Casimir bounds for a Heisenberg magnet on a graph of seven sites and eleven bonds

Site i has spin sᵢ and spin vector Sᵢ (ħ = 1). Enclose the lowest eigenvalue E₀ of
  (a) H = S₁·S₂ + S₁·S₃ + S₂·S₄ + 4S₂·S₅ + 4S₂·S₆ + S₃·S₄ + 4S₃·S₅ + 4S₃·S₆ + S₃·S₇ + 4S₅·S₇ + 4S₆·S₇, with all spins 1/2
  (b) H = 3S₁·S₂ + 3S₁·S₃ + 3S₂·S₄ + 2S₂·S₅ + 2S₂·S₆ + 3S₃·S₄ + 3S₃·S₅ + 3S₃·S₆ + 2S₃·S₇ + 3S₅·S₇ + 3S₆·S₇, with spin 3/2 on sites 1 and 4; 1/2 on sites 2, 3, 5, 6 and 7

Bounds are rounded outwards (lower ones down, upper ones up). Percentages come from the rounded numbers as printed.

(a) Giving each term its own lowest eigenvalue, E₀ ≥ −87/4. Larger blocks can do better, and the addition of angular momenta solves some of them.

If the spins of two groups of sites add up to p ≥ q, the scalar product of their spin vectors is at least −q(p + 1). Allowing stars (a site with some of its neighbours), write H as the sum of the left sides in
  S₂·(S₁ + S₄ + S₅ + S₆) ≥ −(1/2)·3 = −3/2
  S₃·(S₁ + S₄ + S₅ + S₆ + S₇) ≥ −(1/2)·(7/2) = −7/4
  3S₅·(S₂ + S₃ + S₇) ≥ −3·(1/2)·(5/2) = −15/4
  3S₆·(S₂ + S₃ + S₇) ≥ −15/4
  S₇·(S₅ + S₆) ≥ −(1/2)·2 = −1
The shared terms add up: 1 + 3 = 4 for S₂·S₅, S₂·S₆, S₃·S₅, S₃·S₆; 3 + 1 = 4 for S₅·S₇, S₆·S₇. So E₀ ≥ −47/4 = −11.75.

Over all pairs of a group with total spin S, Σ Sᵢ·Sⱼ = [S(S+1) − Σ sᵢ(sᵢ+1)]/2. Allowing fully connected groups, write H as the sum of the left sides in
  S₂·(S₁ + S₄ + S₅ + S₆) ≥ −3/2
  S₃·(S₁ + S₄ + S₅ + S₆) ≥ −3/2
  (1/2)S₅·(S₂ + S₇) ≥ −(1/2)·(1/2)·2 = −1/2
  (5/2)S₅·(S₂ + S₃ + S₇) ≥ −(5/2)·(1/2)·(5/2) = −25/8
  (1/2)S₆·(S₂ + S₇) ≥ −1/2
  (5/2)S₆·(S₂ + S₃ + S₇) ≥ −25/8
  (1/2)S₇·(S₅ + S₆) ≥ −1/2
  (1/2)[S₃·S₅ + S₃·S₇ + S₅·S₇] ≥ (1/2)(3/4 − 3·(3/4))/2 = −3/8
  (1/2)[S₃·S₆ + S₃·S₇ + S₆·S₇] ≥ −3/8
Here 1 + 1/2 + 5/2 = 4 for S₂·S₅, S₂·S₆; 1 + 5/2 + 1/2 = 4 for S₃·S₅, S₃·S₆; 1/2 + 5/2 + 1/2 + 1/2 = 4 for S₅·S₇, S₆·S₇; 1/2 + 1/2 = 1 for S₃·S₇. So E₀ ≥ −23/2 = −11.5. Allowing bipartite blocks (two groups with every bond between them) gains nothing.

For an upper bound, take the state with
  S₂ + S₃ + S₇ (spin 3/2) and S₁ + S₅ + S₆ (spin 3/2) coupled to spin 0, with scalar product −15/4
  S₄ᶻ = 1/2
In a group of sites at its largest spin p, Sᵢ acts as sᵢ/p times the group's spin, and an inner bond gives sᵢsⱼ. A bond between separate factors of the state gives ⟨Sᵢᶻ⟩⟨Sⱼᶻ⟩. This gives ⟨H⟩ = −5/12 − 5/12 + 4·(−5/12) + 4·(−5/12) + 4·(−5/12) + 4·(−5/12) + 1/4 + 4·(−5/12) + 4·(−5/12) = −127/12 ≤ −10.5833.

Hence −11.5 ≤ E₀ ≤ −10.5833, a gap of 8.7% of the trial energy's depth below the spectrum's mean (at 0). Numerically (uncertified) E₀ ≈ −10.9585, so the lower bound has 59% of the slack.

(b) Term by term, E₀ ≥ −57/2.

Allowing stars, write H as the sum of the left sides in
  S₂·(S₁ + S₄) ≥ −(1/2)·4 = −2
  2S₂·(S₁ + S₄ + S₅ + S₆) ≥ −2·(1/2)·5 = −5
  S₃·(S₁ + S₄ + S₅ + S₆) ≥ −(1/2)·5 = −5/2
  2S₃·(S₁ + S₄ + S₅ + S₆ + S₇) ≥ −2·(1/2)·(11/2) = −11/2
  3S₇·(S₅ + S₆) ≥ −3·(1/2)·2 = −3
Here 1 + 2 = 3 for S₁·S₂, S₂·S₄, S₁·S₃, S₃·S₄, S₃·S₅, S₃·S₆. So E₀ ≥ −18.

Allowing fully connected groups, write H as the sum of the left sides in
  S₂·(S₁ + S₄) ≥ −2
  2S₂·(S₁ + S₄ + S₅ + S₆) ≥ −5
  S₃·(S₁ + S₄) ≥ −2
  2S₃·(S₁ + S₄ + S₅ + S₆) ≥ −5
  2S₇·(S₅ + S₆) ≥ −2·(1/2)·2 = −2
  S₃·S₅ + S₃·S₇ + S₅·S₇ ≥ (3/4 − 3·(3/4))/2 = −3/4
  S₃·S₆ + S₃·S₇ + S₆·S₇ ≥ −3/4
Here 1 + 2 = 3 for S₁·S₂, S₂·S₄, S₁·S₃, S₃·S₄; 2 + 1 = 3 for S₃·S₅, S₃·S₆, S₅·S₇, S₆·S₇; 1 + 1 = 2 for S₃·S₇. So E₀ ≥ −35/2 = −17.5. Allowing bipartite blocks gains nothing.

For an upper bound, take the state with
  S₁ + S₄ (spin 3) and S₂ + S₃ (spin 1) coupled to spin 2 up, with scalar product −4 and ⟨S₁ᶻ⟩ = ⟨S₄ᶻ⟩ = 4/3, ⟨S₂ᶻ⟩ = ⟨S₃ᶻ⟩ = −1/3
  S₇ and S₅ + S₆ (spin 1) coupled to spin 1/2 up, with scalar product −1 and ⟨S₅ᶻ⟩ = ⟨S₆ᶻ⟩ = 1/3, ⟨S₇ᶻ⟩ = −1/6
The moments follow from a rule: if spins p and q are coupled to total spin S with Sᶻ = S, the first has the mean z component [S(S+1) + p(p+1) − q(q+1)]/(2S + 2). This gives ⟨H⟩ = 3·(−1) + 3·(−1) + 3·(−1) + 2·(−1/3)·(1/3) + 2·(−1/3)·(1/3) + 3·(−1) + 3·(−1/3)·(1/3) + 3·(−1/3)·(1/3) + 2·(−1/3)·(−1/6) + 3·(−1/2) + 3·(−1/2) = −16.

Hence −17.5 ≤ E₀ ≤ −16, a gap of 9.4% of the trial energy's depth below the spectrum's mean (at 0). Numerically E₀ ≈ −16.6060, so the lower bound has 60% of the slack.